Josephson array at offset charge 1/2 on the square bilayer: moment bootstrap

On the infinite square bilayer (one layer directly above the other), each site has a phase θ and an integer charge n = −i∂/∂θ. A site has 4 in-plane bonds and 1 interlayer bond. With ν = n − 1/2 and θ_ij = θ_i − θ_j,
H = ½ Σ ν_i² − (1/8) Σ_in-plane cos θ_ij − (1/16) Σ_interlayer cos θ_ij.
Bound the ground-state energy per site, e.

Bounds and proved ranges are rounded outwards (lower ends down, upper ends up). Gaps come from the rounded bounds.

A first lower bound is an uncertainty relation. Let C + iS = (1/8) Σ_in-plane exp i(θ − θ_j) + (1/16) exp i(θ − θ_interlayer) around a site, so that C² + S² ≤ 81/256. For A = ν − i(2/3)S, A†A ≥ 0 reads ν² ≥ (2/3)C − (4/9)S². A site's energy is at least ½ν² − ½C ≥ (2/9)C² − (1/6)C − 9/128, so e ≥ −13/128. Using instead ν² ≥ 1/4 and C ≤ 9/16 gives −5/32.

Trial states give the upper bounds 0.0334 from a mean-field product with ⟨n⟩ = 0.50 and |⟨exp iθ⟩| = 0.63; 0.0304 from a product of clusters of 4 sites.

The bootstrap works with the moments of a large periodic lattice's ground state, which stays a ground state when averaged over the space group, complex conjugation, the global phase and (θ, ν) → (−θ, −ν). Let 1 be a neighbour of site 0 across an in-plane bond and 2 be a neighbour across an interlayer bond, with a prime for another such neighbour, and average over the choices. Products are Weyl-ordered. Then
e = ½⟨ν²⟩ − ¼⟨cos(θ₀ − θ₁)⟩ − (1/32)⟨cos(θ₀ − θ₂)⟩.
Minimizing this under constraints that the ground state obeys gives a lower bound. For any operators O, the matrix ⟨O†O′⟩ is positive (positivity), and ⟨[H, O]⟩ = 0 (stationarity). As no O can lower the energy, the matrix G(O, O′) = ½⟨O†[H, O′] + O′†[H, O]⟩ is positive too (stability). For example,
⟨[H, ν₀ exp i(θ₀ − θ₁)]⟩ = −1/16 − (3/16)⟨cos(θ₁ − θ₁′)⟩ − (1/32)⟨cos(θ₁ − θ₂)⟩ − ⟨ν₀ν₁ cos(θ₀ − θ₁)⟩ + ⟨ν₀² cos(θ₀ − θ₁)⟩ + (1/16)⟨cos(2θ₀ − 2θ₁)⟩ + (3/16)⟨cos(2θ₀ − θ₁ − θ₁′)⟩ + (1/32)⟨cos(2θ₀ − θ₁ − θ₂)⟩ = 0
⟨[H, ν₀ exp i(θ₀ − θ₂)]⟩ = −1/32 − ¼⟨cos(θ₁ − θ₂)⟩ − ⟨ν₀ν₂ cos(θ₀ − θ₂)⟩ + ⟨ν₀² cos(θ₀ − θ₂)⟩ + (1/32)⟨cos(2θ₀ − 2θ₂)⟩ + ¼⟨cos(2θ₀ − θ₁ − θ₂)⟩ = 0
G(ν, ν) = ¼⟨cos(θ₀ − θ₁)⟩ + (1/32)⟨cos(θ₀ − θ₂)⟩
G(exp(iθ), exp(iθ)) = 1/2
G(ν exp(iθ), ν exp(iθ)) = 1/8 + (3/2)⟨ν²⟩ + ¼⟨cos(θ₀ − θ₁)⟩ + (1/32)⟨cos(θ₀ − θ₂)⟩
G(exp(iθ), ν exp(iθ)) = 1/4 + ⟨ν²⟩

The first rung is positivity for the operators 1, ν₀, and ν_j and exp ±iθ_0j for the 5 neighbours j of site 0. Later rungs add stationarity and stability, which grow with the moments in use, and these groups of operators (not counting any that the first rung has):
phases (18 operators): exp iθ within two steps
far (52 operators): ν and exp iθ_ij on bonds with an end within one step
two-step (44 operators): exp iθ_ik for two-step paths ijk that contain site 0
doubles (70 operators): exp 2iθ_ij on bonds at site 0, and exp ±i(θ_ji + θ_jk) for paths ijk that contain site 0
kicks (32 operators): exp iθ_i times 1, ν_i, ν_j or exp iθ_ij on the same bonds
currents (20 operators): ν_i exp ±iθ_ij there
integers: ⟨O†N(N − 1)O′⟩ is positive for phase factors O, as N = n₀ or n₀ + n_j is a whole number
Each dual certificate is checked in interval arithmetic. Its residual is controlled by a priori bounds from ⟨ν²⟩ ≤ 0.82, which holds because e is at most the energy of n = 0.

Each row keeps the earlier constraints. Where there was a choice, the first column shows the gap that each candidate would leave, and the best was taken. Gaps to 0.0304 are relative to the best trial state's gain over the state n = 0, which is 1/8 − 0.0304 = 0.0946.
gap if added | added | moments | largest matrix | e ≥ | gap | seconds (other candidates excluded)
– | first rung | 16 | 17 | −0.0739 | 110% | 0.02
phases 110%, far 105%, two-step 90%, doubles 86%, kicks 72%, currents 72%, integers 82%, stationarity 110%, stability 110% | kicks | 51 | 32 | −0.0373 | 72% | 0.03
phases 69%, far 72%, two-step 71%, doubles 72%, currents 72%, integers 38%, stationarity 70%, stability 72% | integers | 105 | 32 | −0.0051 | 38% | 0.04
phases 32%, far 38%, two-step 37%, doubles 38%, currents 30%, stationarity 35%, stability 36% | currents | 108 | 37 | 0.0022 | 30% | 0.07
phases 22%, far 25%, two-step 22%, doubles 27%, stationarity 29%, stability 30% | two-step | 375 | 81 | 0.0099 | 22% | 0.3
phases 22%, far 21%, doubles 21%, stationarity 22%, stability 22% | far | 499 | 133 | 0.0107 | 21% | 0.5
phases 21%, doubles 20%, stationarity 20%, stability 21% | stationarity | 499 | 133 | 0.0116 | 20% | 0.6
phases 20%, doubles 19%, stability 20% | doubles | 888 | 203 | 0.0123 | 19% | 3
phases 19%, stability 19% | stability | 1187 | 203 | 0.0127 | 19% | 6
– | phases | 1209 | 203 | 0.0127 | 19% | 6
The last rung has 85 stationarity equations. Its gap is 59% without integers, 23% without currents, 21% without far, 20% without two-step, 20% without doubles and still 19% without any one of stability, stationarity, kicks or phases.

Some optimal moments of the first and last rungs follow. They are uncertified, and quantities at an optimum use their unrounded values. Extremizing a moment on the last rung, with the energy held below the best trial state's, proves a range for it. A dash marks a first-rung moment that isn't in e, or a range that wasn't calculated.
moment | first rung | last rung | proved range
⟨ν²⟩ | 0.100 | 0.282 | 0.261 to 0.343
⟨cos(θ₀ − θ₁)⟩ | 0.44 | 0.46 | 0.35 to 0.51
⟨cos(θ₀ − θ₂)⟩ | 0.43 | 0.43 | −0.18 to 0.53
⟨ν₀ν₁⟩ | – | −0.040 | –
⟨cos(2θ₀ − 2θ₁)⟩ | – | 0.026 | –
At the last optimum, G(exp(iθ), ν exp(iθ))² ≤ G(exp(iθ), exp(iθ)) G(ν exp(iθ), ν exp(iθ)) reads 0.532² ≤ 0.500 × 0.677. In all, 0.0127 ≤ e ≤ 0.0304.

With kicks, integers, currents, two-step and far added, at other Josephson couplings:
factor | e ≥ | trial state's e | ⟨ν²⟩
1/4 | 0.1003 | 0.1055 | 0.249 to 0.274
1/2 | 0.073 | 0.084 | 0.249 to 0.309
2 | −0.137 | −0.102 | 0.26 to 0.57
4 | −0.490 | −0.449 | 0.35 to 0.83